The monomer–dimer gas on a three-dimensional net with coordination 3, 4 and 5

The infinite net has sites A to E in each cell (r₁,r₂,r₃). The bonds are A–B(0,−1,0), A–C, A–C(0,0,−1), B–D, B–D(0,0,−1), C–D, C–E, C–E(0,0,−1), D–E(−1,0,0) and their translates, where a bare letter means cell 0. Dimers cover bonds, no two sharing a site, with activity z = 1. Bound the pressure p = lim (ln Z)/N per site.

Bounds are rounded outwards (lower ones down, upper ones up). Gaps and percentages come from the printed numbers.

By Heilmann–Lieb the matching polynomial's roots are real, with squares x ≤ 4(5 − 1) = 16. So p is the mean of g(x) = ½ ln(1 + x), whose derivatives alternate in sign. By Godsil, ⟨xᵏ⟩ counts closed walks of length 2k on the tree of self-avoiding paths.

From A, the paths of 1, 2, … steps number 3, 10, 24, 66, 168, and the closed walks of 2, 4, … steps 3, 3² + 2 + 2×4 = 19, 3³ + 2×3×10 + 2² + 2×4² + 24 = 147, then 1241 and 10999.
From B, the paths of 1, 2, … steps number 3, 8, 24, 60, 170, and the closed walks of 2, 4, … steps 3, 3² + 2 + 2×3 = 17, 3³ + 2×3×8 + 2² + 2×3² + 24 = 121, then 967 and 8277.
From C, the paths of 1, 2, … steps number 5, 11, 32, 78, 204, and the closed walks of 2, 4, … steps 5, 5² + 4×2 + 3 = 36, 5³ + 2×5×11 + 4×2² + 3² + 32 = 292, then 2520 and 22604.
From D, the paths of 1, 2, … steps number 4, 10, 26, 76, 186, and the closed walks of 2, 4, … steps 4, 4² + 3×2 + 4 = 26, 4³ + 2×4×10 + 3×2² + 4² + 26 = 198, then 1642 and 14366.
From E, the paths of 1, 2, … steps number 3, 11, 26, 66, 180, and the closed walks of 2, 4, … steps 3, 3² + 2×4 + 3 = 20, 3³ + 2×3×11 + 2×4² + 3² + 26 = 160, then 1380 and 12412.
With one ring of 4 bonds per cell, the mean first departs from that on the tree of all non-reversing paths at k = 4: 7758/5 − 8×1/5 = 1550.

For k = 0, 1, …, the moments mₖ = ⟨xᵏ⟩ begin 1, 18/5, 118/5, 918/5, 1550, 68658/5, 627934/5, 5874418/5. The means of (16 − x)xᵏ begin 62/5, 34, 194, 6938/5, 55342/5, 470594/5.

A Gauss, Radau or Lobatto rule replaces the spectrum by a few weighted nodes with the same moments up to order K, fixing none, one or both ends of x's range as nodes. The others are the roots of a polynomial that is orthogonal under the weight which vanishes at those ends. The rule integrates a Hermite interpolant of g, whose remainder has one sign, so rules with a node at 0 give lower bounds and the others upper bounds.
K = 1: Lobatto gives (31/40) g(0) + (9/40) g(16), so p ≥ 0.318.
   Gauss gives g(18/5), so p ≤ 0.764.
K = 2: Radau gives (133/295) g(0) + (162/295) g(59/9), so p ≥ 0.555.
   Radau gives 0.9353 g(85/31) + (133/2055) g(16) ≈ 0.617 + 0.092, so p ≤ 0.709.
K = 3: Lobatto gives (781/1940) g(0) + 0.5789 g(97/17) + (13/700) g(16) ≈ 0 + 0.551 + 0.026, so p ≥ 0.577.
   Gauss, from the roots of 133x² − 1233x + 1300, gives 0.6513 g(1.213) + 0.3487 g(8.058) ≈ 0.259 + 0.384, so p ≤ 0.643.
K = 4: Radau, from the roots of 325x² − 3897x + 8972, gives 0.29122 g(0) + 0.46684 g(3.108) + 0.24194 g(8.883) ≈ 0 + 0.3298 + 0.2771, so p ≥ 0.606.
   Radau, from the roots of 55x² − 467x + 420, gives 0.60706 g(1.0225) + 0.3877 g(7.468) + (46/8785) g(16) ≈ 0.2138 + 0.4141 + 0.0074, so p ≤ 0.636.
K = 5: Lobatto, from the roots of 9940x² − 111595x + 231079, gives 0.2703 g(0) + 0.4530 g(2.739) + 0.2752 g(8.488) + 0.001466 g(16) ≈ 0 + 0.2987 + 0.3096 + 0.0021, so p ≥ 0.610.
   Gauss, from the roots of 13064x³ − 192291x² + 691087x − 348396, gives 0.4736 g(0.6003) + 0.3492 g(4.733) + 0.17715 g(9.3856) ≈ 0.1113 + 0.3049 + 0.2073, so p ≤ 0.624.
K = 6: Radau, from the roots of 29033x³ − 504277x² + 2458369x − 2898167, gives 0.2134 g(0) + 0.37636 g(1.7342) + 0.27398 g(5.9328) + 0.136242 g(9.70204) ≈ 0 + 0.18928 + 0.26525 + 0.16148, so p ≥ 0.6160.
   Radau, from the roots of 1249387x³ − 17465503x² + 58243591x − 26259993, gives 0.4487 g(0.5327) + 0.34837 g(4.3258) + 0.202574 g(9.12074) + 0.0003985 g(16) ≈ 0.09580 + 0.29134 + 0.23444 + 0.00056, so p ≤ 0.6222.

Gaps are relative to the last row's midpoint, p ≈ 0.619, and some odd K are skipped.
K | p ≥ | p ≤ | gap/p
6 | 0.6160 | 0.6222 | 1.0%
7 | 0.6167 | 0.6197 | 0.48%
8 | 0.6179 | 0.6194 | 0.24%
10 | 0.61839 | 0.61875 | 0.058%
12 | 0.618501 | 0.618593 | 0.015%
14 | 0.618529 | 0.618553 | 0.0039%
15 | 0.618531 | 0.618544 | 0.0021%
These rules and 15 exact moments took 1 s. The Mayer series begins 9/5 − 59/10 + 153/5 − 775/4 ≈ −167.3, with growing terms. Over a range of z, K = 8 gives:
z | p ≥ | p ≤
1/4 | 0.276288 | 0.276299
1/2 | 0.42697 | 0.42715
1 | 0.6179 | 0.6194
2 | 0.8432 | 0.8502
4 | 1.094 | 1.116
10 | 1.450 | 1.510

The covered share of the sites is ρ = ⟨zx/(1 + zx)⟩. Its derivatives in x alternate too, and the rules without the top node are Padé approximants. These are the first few.
ρ ≤ 18z/(5 + 18z) ≤ 0.7827
ρ ≥ 162z/(45 + 295z) ≥ 0.4764
ρ ≤ (2394z + 6500z²)/(665 + 6165z + 6500z²) ≤ 0.6673
ρ ≥ (5850z + 31796z²)/(1625 + 19485z + 44860z²) ≥ 0.5706
ρ ≤ (235152z + 1919686z² + 1741980z³)/(65320 + 961455z + 3455435z² + 1741980z³) ≤ 0.6261
K = 15 gives 0.60758 ≤ ρ ≤ 0.60770. The Bethe approximation, which ignores rings, gives p ≈ 0.61826, and that lies 0.044% of p below the lower bound.